Classical Heisenberg spins on the pyrochlore lattice, with J₁, J₃, J₃′, J₄ and J₅

The infinite pyrochlore lattice has sites (0,0,0), (1,1,0), (1,0,1), (0,1,1), repeated with periods (2,2,0), (2,0,2) and (0,2,2), with metric R² = x² + y² + z². Each site has a classical unit vector S in three dimensions, and H = Σ J Sᵢ·Sⱼ, counting each pair once, with couplings labelled by symmetry class.

class | R² | example | pairs per site
1 | 2 | (0,0,0) to (1,1,0) | 3
3 | 8 | (0,0,0) to (−2,2,0), no site at its midpoint | 3
3′ | 8 | (0,0,0) to (2,2,0), a site at its midpoint | 3
4 | 10 | (0,0,0) to (−3,1,0) | 6
5 | 14 | (0,0,0) to (3,2,1) | 12

Bound the ground-state energy per site, E₀, for (J₁, J₃, J₃′, J₄, J₅) = (−4, 2, 1, 2, 1), (10, 3, 1, 3, 1), (6, −3, 4, 1, −1) and (−4, 1, 2, 2, −2).

Decimal bounds are rounded outwards (lower ones down, upper ones up). The field that saturates the spins is rounded up, and gaps come from the printed bounds.

The Luttinger–Tisza method relaxes |S| = 1 on every site to ⟨|S|²⟩ = 1 on average. The energy is then a quadratic form in Fourier modes, so E₀ ≥ min λ(k), where λ is the lowest eigenvalue of Λ = ½ Σ J e^(ik·r), summed over the separations r from one sublattice to another. Here k·r = ux + vy + wz, and the sublattices are those of (0,0,0), (0,1,1), (1,0,1) and (1,1,0). The nonzero upper entries are
Λ₁₁ = J₃(cos(2u−2w) + cos(2u−2v) + cos(2v−2w)) + J₃′(cos(2u+2v) + cos(2u+2w) + cos(2v+2w))
Λ₁₂ = J₁ cos(v+w) + J₄(cos(3v−w) + cos(v−3w)) + J₅(cos(2u+3v+w) + cos(2u+v+3w) + cos(2u−v−3w) + cos(2u−3v−w))
Λ₁₃ = J₁ cos(u+w) + J₄(cos(3u−w) + cos(u−3w)) + J₅(cos(3u+2v+w) + cos(3u−2v+w) + cos(u+2v+3w) + cos(u−2v+3w))
Λ₁₄ = J₁ cos(u+v) + J₄(cos(3u−v) + cos(u−3v)) + J₅(cos(3u+v+2w) + cos(3u+v−2w) + cos(u+3v+2w) + cos(u+3v−2w))
Λ₂₂ = J₃(cos(2u+2v) + cos(2u+2w) + cos(2v−2w)) + J₃′(cos(2u−2w) + cos(2u−2v) + cos(2v+2w))
Λ₂₃ = J₁ cos(u−v) + J₄(cos(3u+v) + cos(u+3v)) + J₅(cos(3u−v+2w) + cos(3u−v−2w) + cos(u−3v+2w) + cos(u−3v−2w))
Λ₂₄ = J₁ cos(u−w) + J₄(cos(3u+w) + cos(u+3w)) + J₅(cos(3u+2v−w) + cos(3u−2v−w) + cos(u+2v−3w) + cos(u−2v−3w))
Λ₃₃ = J₃(cos(2u+2v) + cos(2u−2w) + cos(2v+2w)) + J₃′(cos(2u+2w) + cos(2u−2v) + cos(2v−2w))
Λ₃₄ = J₁ cos(v−w) + J₄(cos(3v+w) + cos(v+3w)) + J₅(cos(2u+3v−w) + cos(2u+v−3w) + cos(2u−v+3w) + cos(2u−3v+w))
Λ₄₄ = J₃(cos(2u+2w) + cos(2u−2v) + cos(2v+2w)) + J₃′(cos(2u+2v) + cos(2u−2w) + cos(2v−2w))

Symmetric points of the zone, with some exact eigenvalues, are:
k₁ = (0°, 0°, 0°): 3J₃ + 3J₃′ − J₁ − 2J₄ − 4J₅ (×3), 3J₁ + 3J₃ + 3J₃′ + 6J₄ + 12J₅
k₂ = (90°, 0°, 0°): J₁ − J₃ − J₃′ + 2J₄ − 4J₅ (×2), 4J₅ − J₁ − J₃ − J₃′ − 2J₄ (×2)
k₃ = (90°, 45°, 0°): −J₁ − J₃ − J₃′ (×2), J₁ − J₃ − J₃′ (×2)
k₄ = (45°, 45°, 45°): 2J₁ − J₃ + J₃′ − 4J₄, 3J₃ − 3J₃′, J₃′ + 2J₄ − J₁ − J₃ (×2)

For (−4, 2, 1, 2, 1), in terms of each class's mean C = ⟨Sᵢ·Sⱼ⟩, the energy per site is E = −12C₁ + 6C₃ + 3C₃′ + 12C₄ + 12C₅ ≥ −45. A squared sum of the spins a, b, c, … of a cluster is never negative, and averaging it over the cluster's symmetry images constrains these means. Brackets give the classes of its pairs. Elaborate squares can do better than simple ones, but are listed only where they match the best bound from λ.
On the 5-site cluster a (3,0,−1), b (0,0,0), c (1,1,0), d (2,2,0), e (1,0,1) [bc, be, cd, ce in class 1; ac, ad, de in a further class 2, with R² = 6; ae in 3; bd in 3′; ab in 4], ⟨|a + b − 2c + d + e|²⟩ = 8 − 10C₁ + 2C₃ + 2C₃′ + 2C₄, so L₁ = 4 − 5C₁ + C₃ + C₃′ + C₄ ≥ 0.
On the 6-site cluster a (3,0,−1), b (3,−1,0), c (0,0,0), d (0,1,1), e (3,2,1), f (3,1,2) [ab, cd, ef in 1; ae, bf in 3; ac, af, bc, be, de, df in 4; ad, bd, ce, cf in 5], ⟨|a + b + c + d + e + f|²⟩ = 6 + 6C₁ + 4C₃ + 12C₄ + 8C₅, so L₂ = 3 + 3C₁ + 2C₃ + 6C₄ + 4C₅ ≥ 0.
On the tetrahedron a (3,1,−2), b (0,3,−1), c (0,0,0), d (3,2,1) [ad, bc in 4; ab, ac, bd, cd in 5], ⟨|a + b + c + d|²⟩ = 4 + 4C₄ + 8C₅, so L₃ = 1 + C₄ + 2C₅ ≥ 0.
On the tetrahedron a (0,2,−2), b (3,0,−1), c (0,0,0), d (2,3,1) [ac in 3; bc in 4; ab, ad, bd, cd in 5], ⟨|a + b + c + d|²⟩ = 4 + 2C₃ + 2C₄ + 8C₅, so L₄ = 2 + C₃ + C₄ + 4C₅ ≥ 0. So E + 19 = 3L₁ + L₂ + 2L₃ + L₄ ≥ 0.
In floating point, λ = 5, −7, −7, −17 at the symmetric points. The least found is −17, at k₄. A grid of N steps along each reciprocal period misses at most B(2π/N)²/8, where B sums bounds on Λ's second derivatives in those phases. With B = 72, the grids N = 8, 64, 8192 (refined only where needed, in interval arithmetic) each have the least λ = −17, and so prove E₀ ≥ −22.6, −17.087, −17.0001, in 3 s. The eigenvector at (45°, 45°, 45°) would need |S|² = (0, 4/3, 4/3, 4/3) on the sublattices.
Coplanar spins at azimuth k·r + φ on the site at r (one φ for each sublattice), with k = (36.9°, 36.9°, 90°), φ = (0°, 180°, 180°, 180°), all at polar angle 90° (as whenever none is given), have C = (0.520448, −0.160049, −0.160049, −0.298894, −0.156064) and E ≤ −13.1453. Noncoplanar spins, optimized in the 32-site cell with periods (4,4,0), (4,0,4), (0,4,4) (directions not listed), have C = (0.65825, −0.33333, 0.33333, −0.65825, 0) and E ≤ −16.7979. So −17.0001 ≤ E₀ ≤ −16.7979. Relative to the size of the upper bound, the gaps were 168% (bonds), 13% (squares) and 1.2% (Luttinger–Tisza). The lower bound used only ⟨|S|²⟩ = 1, so it holds for every mode. The uniform mode has eigenvalue 21, so at magnetization M, E ≥ −17.0001 + 38.0001M², and a field h ≥ 76.01, which adds −hM, saturates the spins.

For (10, 3, 1, 3, 1), E = 30C₁ + 9C₃ + 3C₃′ + 18C₄ + 12C₅ ≥ −72.
On the regular tetrahedron a (0,0,0), b (1,1,0), c (1,0,1), d (0,1,1) [all pairs in class 1], ⟨|a + b + c + d|²⟩ = 4 + 12C₁, so L₅ = 1 + 3C₁ ≥ 0.
On the regular tetrahedron a (0,0,0), b (2,2,0), c (2,0,2), d (0,2,2) [bc, bd, cd in 3; ab, ac, ad in 3′], ⟨|a + b + c + d|²⟩ = 4 + 6C₃ + 6C₃′, so L₆ = 2 + 3C₃ + 3C₃′ ≥ 0. So E + 18 = 3L₂ + 7L₅ + L₆ ≥ 0.
Here λ = −8, −16, −14, −6 at the symmetric points. The least found is −16.0628, at k = (90°, 12.8°, 12.8°). With B = 96, the grids N = 8, 64, 8192 have the least λ = −16, −16.0606, −16.0628, and so prove E₀ ≥ −23.5, −16.18, −16.0629, in 10 s. The eigenvector there would need |S|² = (1.95, 1.95, 0.05, 0.05) on the sublattices.
Coplanar spins with k = (90°, 0°, 0°), φ = (0°, 180°, 0°, 180°) have C = (−1/3, −1/3, −1/3, −1/3, 1/3) and E = −16. So −16.0629 ≤ E₀ ≤ −16. The gaps were 350% (bonds), 13% (squares) and 0.39% (Luttinger–Tisza).

For (6, −3, 4, 1, −1), E = 18C₁ − 9C₃ + 12C₃′ + 6C₄ − 12C₅ ≥ −57.
On a (0,0,0), b (2,2,0), c (1,0,1), d (3,2,1), e (2,0,2) [ac, bd, ce in 1; bc, de in 2; be, cd in 3; ab, ae in 3′; ad in 5], ⟨|2a + b + 2c − 2d + e|²⟩ = 14 + 8C₁ − 6C₃ + 8C₃′ − 8C₅, so L₇ = 7 + 4C₁ − 3C₃ + 4C₃′ − 4C₅ ≥ 0.
On a (1,2,−1), b (0,0,0), c (1,1,0), d (2,2,0), e (1,0,1), f (3,1,2) [ac, ad, bc, be, cd, ce in 1; ab, de, df, ef in 2; cf in 3; ae, bd in 3′; af, bf in 5], ⟨|a + b + c + d + e − f|²⟩ = 6 + 12C₁ − 2C₃ + 4C₃′ − 4C₅, so L₈ = 3 + 6C₁ − C₃ + 2C₃′ − 2C₅ ≥ 0.
On the tetrahedron a (−1,0,−1), b (0,0,0), c (2,2,0), d (−1,2,1) [ab in 1; bd in 2; ad in 3; bc in 3′; cd in 4; ac in 5], ⟨|b + c + d − a|²⟩ = 4 − 2C₁ − 2C₃ + 2C₃′ + 2C₄ − 2C₅ + 2C₂, so 2 − C₁ − C₃ + C₃′ + C₄ − C₅ + C₂ ≥ 0. On the tetrahedron a (3,−1,0), b (0,0,0), c (2,2,0), d (3,1,2) [cd in 2; ad in 3; bc in 3′; ab, ac in 4; bd in 5], ⟨|a + b + c − d|²⟩ = 4 − 2C₃ + 2C₃′ + 4C₄ − 2C₅ − 2C₂, so 2 − C₃ + C₃′ + 2C₄ − C₅ − C₂ ≥ 0. Adding these two cancels C₂ and leaves L₉ = 4 − C₁ − 2C₃ + 2C₃′ + 3C₄ − 2C₅ ≥ 0. So E + 21 = (1/2)L₇ + 3L₈ + 2L₉ + (1/2)(1 − C₃) ≥ 0.
Here λ = −1, −13, −7, −21 at the symmetric points. The least found is −21, at k₄.
Coplanar spins with k = (0°, 90°, 0°), φ = (0°, 0°, 180°, 180°) have C = (−1/3, −1/3, −1/3, −1/3, 1/3) and E = −13. Coplanar spins, optimized in the 32-site cell with periods (4,4,0), (4,0,4), (0,4,4) (directions not listed), have C = (0, 1, −1, 0, 0) and E = −21. So E₀ = −21. The gaps were 171% (bonds) and 0 (squares).

For (−4, 1, 2, 2, −2), E = −12C₁ + 3C₃ + 6C₃′ + 12C₄ − 24C₅ ≥ −57.
On the tetrahedron a (2,−2,0), b (0,0,0), c (0,1,1), d (3,1,2) [bc in 1; ab in 3; cd in 4; ac, ad, bd in 5], ⟨|c + d − a − b|²⟩ = 4 − 2C₁ + 2C₃ + 2C₄ − 6C₅, so L₁₀ = 2 − C₁ + C₃ + C₄ − 3C₅ ≥ 0.
On (3,−1,0), (0,0,0), (2,2,0) [bc in 3′; ab, ac in 4], L₁₁ = ⟨|a + b + c|²⟩ = 3 + 2C₃′ + 4C₄ ≥ 0.
On a (0,−1,−1), b (0,0,0), c (1,1,0), d (2,2,0), e (2,0,2) [ab, bc, cd in 1; ac, ce in 2; de in 3; bd, be in 3′; ad, ae in 5], L₁₂ = ⟨|b + d + e − a − c|²⟩ = 5 − 6C₁ + 2C₃ + 4C₃′ − 4C₅ ≥ 0.
On a (3,−1,0), b (0,0,0), c (1,1,0), d (2,2,0) [bc, cd in 1; ac in 3; bd in 3′; ab, ad in 4], ⟨|a + b − c + d|²⟩ = 4 − 4C₁ − 2C₃ + 2C₃′ + 4C₄, so L₁₃ = 2 − 2C₁ − C₃ + C₃′ + 2C₄ ≥ 0.
On the sites of L₃, ⟨|a − b − c + d|²⟩ = 4 + 4C₄ − 8C₅, so L₁₄ = 1 + C₄ − 2C₅ ≥ 0. So E + 987/50 = (12/5)L₁₀ + (3/50)L₁₁ + (27/25)L₁₂ + (39/25)L₁₃ + (156/25)L₁₄ ≥ 0.
Here λ = −15, −11, −7, −15 at the symmetric points. The least found is −15.2103, at k = (38.1°, 38.1°, 38.1°). With B = 126, the grids N = 8, 64, 8192 have the least λ = −15, −15.2102, −15.21028, and so prove E₀ ≥ −24.8, −15.37, −15.2103, in 4 s. The eigenvector there would need |S|² in about the ratio 0.16 : 1 : 1 : 1 on the sublattices.
Coplanar spins with k = (36.2°, 36.2°, 36.2°), φ = (0°, 180°, 180°, 180°) have C = (0.348815, 0.091428, 0.091428, −0.559757, 0.169254) and E ≤ −14.1421. Noncoplanar spins with k = (37.8°, 37.8°, 37.8°), φ = (0°, 180°, 180°, 180°) and polar angles (173°, 163.8°, 163.8°, 163.8°) have C = (0.97234, 0.92698, 0.95652, 0.89932, 0.94376) and E ≤ −15.0064. So −15.2103 ≤ E₀ ≤ −15.0064. The gaps were 280% (bonds), 32% (squares) and 1.4% (Luttinger–Tisza).